Effective mass along ∇z from the ground state's density, in a monoclinic lattice with space group P2

In the infinite continuum, H = −∇² + (∇²√ρ)/√ρ has ground state √ρ, where

ρ = 1 + 0.2 C₁ − 0.2 C₂ − 0.2 C₃ − 0.5 C₄
C₁ = cos x
C₂ = sin y
C₃ = cos z
C₄ = cos x cos y

The coordinates are the phases of the reciprocal basis vectors, in which ∇² = ∂x² + 0.5∂x∂z + 1.25∂y² + 1.5∂z². For small k along ∇z the lowest band is φ|k|². Bound φ = m/m*, which is also a mean-field condensate's superfluid fraction at this density.

Bounds are rounded outwards (lower ones down, upper ones up). Percentages come from the printed numbers.

For periodic u, the state √ρ exp(iκ(z + u)) has energy κ²J, where J = ⟨ρ|∇(z + u)|²⟩ is a mean over the cell. The best u is exact to order κ², so φ = min J/1.5. Subdividing the cell proves 0.06 ≤ ρ ≤ 1.94, so φ ≥ 0.06. By Cauchy–Schwarz, any conserved current also gives a lower bound. A uniform one gives φ ≥ 1/⟨1/ρ⟩ ≥ 0.82. At fixed z, ρ averages to 1 − 0.2 cos z, so the best u(z) gives the harmonic mean of that, φ ≤ 0.980.

Any u has a residual r = ∇·ρ∇(z + u), and correcting it would lower J by exactly ⟨r (−∇·ρ∇)⁻¹ r⟩. Replacing ρ there by its extremes puts the minimum between J − R/0.06 and J − R/1.94, where R = ⟨r (−∇²)⁻¹ r⟩. These 14 waves are needed, with −∇²f = tf:

wave | t | mean square
f₁ = sin x | 1 | 1/2
f₂ = sin z | 1.5 | 1/2
f₃ = sin x cos y | 2.25 | 1/4
f₄ = sin(x − z) | 2 | 1/2
f₅ = sin x sin y | 2.25 | 1/4
f₆ = sin y sin z | 2.75 | 1/4
f₇ = sin(x + z) | 3 | 1/2
f₈ = sin(x − z) cos y | 3.25 | 1/4
f₉ = sin 2x | 4 | 1/2
f₁₀ = sin(x + z) cos y | 4.25 | 1/4
f₁₁ = sin 2x cos y | 5.25 | 1/4
f₁₂ = sin x sin 2y | 6 | 1/4
f₁₃ = sin 2z | 6 | 1/2
f₁₄ = sin 2x cos 2y | 9 | 1/4

∇z·∇C₁ = −0.25 f₁, ∇z·∇C₂ = 0, ∇z·∇C₃ = −1.5 f₂ and ∇z·∇C₄ = −0.25 f₃. So u = 0 has r = −0.05 f₁ + 0.3 f₂ + 0.125 f₃ and R = 0.05²×(1/2)/1 + 0.3²×(1/2)/1.5 + 0.125²×(1/4)/2.25 ≈ 0.03299, giving 0.633 ≤ φ ≤ 0.989, which gains nothing from below. Next vary u in f₁, f₂ and f₃.

−∇·(C₁∇f₁) = f₉
−∇·(C₂∇f₁) = f₅
−∇·(C₃∇f₁) = (3/8) f₄ + (5/8) f₇
−∇·(C₄∇f₁) = f₁₁
−∇·(C₁∇f₂) = −(5/8) f₄ + (7/8) f₇
−∇·(C₂∇f₂) = (3/2) f₆
−∇·(C₃∇f₂) = (3/2) f₁₃
−∇·(C₄∇f₂) = −(5/8) f₈ + (7/8) f₁₀
−∇·(C₁∇f₃) = (13/8) f₁₁
−∇·(C₂∇f₃) = (7/4) f₁₂
−∇·(C₃∇f₃) = f₈ + (5/4) f₁₀
−∇·(C₄∇f₃) = (1/2) f₉ + (9/8) f₁₄

With coefficients c₁, c₂ and c₃, J = 1.5 + 0.05 c₁ − 0.3 c₂ − 0.0625 c₃ + 0.5 c₁² + 0.75 c₂² + 0.5625 c₃². Near its minimum, u = −0.05 f₁ + 0.2 f₂ + 0.06 f₃ has J ≈ 1.4670 and
r = −0.01 f₃ + 0.02125 f₄ − 0.01 f₅ + 0.06 f₆ − 0.04125 f₇ − 0.0505 f₈ + 0.025 f₉ + 0.1025 f₁₀ − 0.0445 f₁₁ + 0.021 f₁₂ + 0.06 f₁₃ + 0.03375 f₁₄.
Then R ≈ 0.00208 (its largest parts being 30% from f₁₀, 16% from f₆ and 14% from f₁₃), so 0.954 ≤ φ ≤ 0.978. The best u has the symmetry of ∇z·∇ρ, and all such waves up to a cutoff give:

symmetrized waves in u | J/1.5 ≤ | φ ≥ | φ ≤ | width/(1 − φ) | time
5 with t ≤ 2.25 | 0.978 | 0.956 | 0.978 | 92% | 1 ms
11 with t ≤ 4 | 0.978 | 0.964 | 0.977 | 55% | 0.7 ms
25 with t ≤ 6.5 | 0.9765 | 0.9737 | 0.9764 | 11% | 0.8 ms
57 with t ≤ 11.5 | 0.97628 | 0.97562 | 0.97626 | 2.7% | 1 ms
133 with t ≤ 19.25 | 0.97622 | 0.97607 | 0.97622 | 0.63% | 3 ms
296 with t ≤ 33.25 | 0.976202 | 0.976176 | 0.976201 | 0.11% | 7 ms
496 with t ≤ 47 | 0.9761987 | 0.9761907 | 0.9761985 | 0.033% | 20 ms

So 1.0243818 ≤ m*/m ≤ 1.0243901. Second order in ρ − 1 gives 1 − 0.03299/1.5, which is provably too high, by about 7.6% of 1 − φ. Along ∇x, φ lies in [0.9458, 0.9459], so that direction is heavier. Along ∇y, φ lies in [0.9397, 0.9398], so that direction is heavier.

Changing the modulation gives:

ρ | second order | certified φ
1 + 0.1 C₁ − 0.1 C₂ − 0.1 C₃ − 0.25 C₄ | 0.9945 | [0.9944, 0.9945]
1 − 0.2 C₂ − 0.2 C₃ − 0.5 C₄ | 0.9788 | [0.9776, 0.9777]
1 + 0.2 C₁ − 0.2 C₃ − 0.5 C₄ | 0.9780 | [0.9765, 0.9766]
1 + 0.2 C₁ − 0.2 C₂ − 0.5 C₄ | 0.9980 | [0.9978, 0.9979]
1 + 0.2 C₁ − 0.2 C₂ − 0.2 C₃ | 0.9792 | [0.9783, 0.9784]